Randomly frozen atoms in a harmonic Cairo pentagonal lattice: the zero-point energy

Atoms of mass 1 on the infinite Cairo pentagonal lattice have one displacement x each. An A site (1/3 of all) has 4 AB bonds, and a B site has 2 AB bonds and 1 BB bond. A bond costs ½K(x_i − x_j)², with K = 1 (AB) and 1 (BB). Independently, with probability 3/4, each B atom is frozen in place.
Bound the quantum ground-state energy per atom, e, with ħ = 1.

Bounds and ranges are rounded outwards (lower ends down, upper ends up). Gaps come from the printed bounds.

Let ξ = 1 or 0 be the factor on a B atom's inverse mass, so that ξ_k = ⟨ξᵏ⟩ = 1/4 for every k ≥ 1. With D the force-constant matrix in mass-weighted coordinates, e = ½ tr √D per atom. This is 0.866 to 0.867 if every ξ = 1. It is jointly concave in the ξ's and, as a trace norm, jointly convex in their square roots. By Jensen's inequality, the uniform crystal with ξ = 1/4 gives e ≤ 0.595, and that with ξ = 1/16 = ⟨√ξ⟩² gives e ≥ 0.462.

At most μ₀ = 1/2 mode per atom can have ω > 0. The moments μ_k = tr Dᵏ per atom are sums over closed walks on the atoms. Staying has the weight 4/m on A and 3/m on B, and stepping along a bond −K/m. Using one B atom j times brings a factor ξ_j:
μ₁ = 4/3 + 2ξ₁ = 11/6
μ₂ = 16/3 + (8/3)ξ₁ + 6ξ₂ + (2/3)ξ₁² = 181/24
μ₃ = 64/3 + 16ξ₁ + 12ξ₂ + 18ξ₃ + 6ξ₁ξ₂ = 797/24
μ₄ = 256/3 + (256/3)ξ₁ + (208/3)ξ₂ + 8ξ₁² + 48ξ₃ + (16/3)ξ₁ξ₂ + 54ξ₄ + 24ξ₁ξ₃ + (38/3)ξ₂² = 1221/8

Now 2e sums ω over the modes, and μ_k sums ω²ᵏ. By Hölder's inequality, e ≤ ½√(μ₀μ₁) ≤ 0.4788 and e ≥ ½√(μ₁³/μ₂) ≥ 0.4519. Polynomials that are nonnegative for ω ≥ 0 and have no odd power beyond ω, summed over the modes, do better:
(ω − 1.5)²(ω − 2)²(ω² + 7ω + 15.25) = ω⁶ − 15.5ω⁴ + 140.3125ω² − 257.25ω + 137.25 ≥ 0, so 514.5e ≤ 137.25μ₀ + 140.3125μ₁ − 15.5μ₂ + μ₃, or e ≤ 0.4708.
ω(ω − 2)⁴(ω³ + 8ω² + 23.2ω + 25.6) = ω⁸ − 16.8ω⁶ + 112ω⁴ − 448ω² + 409.6ω ≥ 0, so 819.2e ≥ 448μ₁ − 112μ₂ + 16.8μ₃ − μ₄, or e ≥ 0.4662.

Such polynomials with n double roots need the moments up to μ_2n, and the best roots are Gauss nodes. The moments are exact, from an expansion in the fluctuations of ξ with the listed number of terms.
n | μ_2n/μ_(2n−1) | terms | e ≥ | e ≤ | gap/upper bound | seconds from n − 1 to n
2 | 4.60 | 87 | 0.46759 | 0.47044 | 0.61% | 0.003
3 | 4.85 | 301 | 0.46965 | 0.47004 | 0.083% | 0.004
4 | 5.02 | 1066 | 0.469916 | 0.469993 | 0.016% | 0.007
5 | 5.15 | 3507 | 0.469973 | 0.469988 | 0.0032% | 0.01
6 | 5.25 | 11545 | 0.469983 | 0.469987 | 0.00085% | 0.04
In all, 0.469983 ≤ e ≤ 0.469987.

At other probabilities, with n = 10:
probability | μ₁ | μ₂ | e ≥ | e ≤
0.1 | 47/15 | 2051/150 | 0.815042 | 0.815117
0.25 | 17/6 | 293/24 | 0.737141 | 0.737153
0.5 | 7/3 | 59/6 | 0.604730 | 0.604731
0.9 | 23/15 | 931/150 | 0.388206 | 0.388207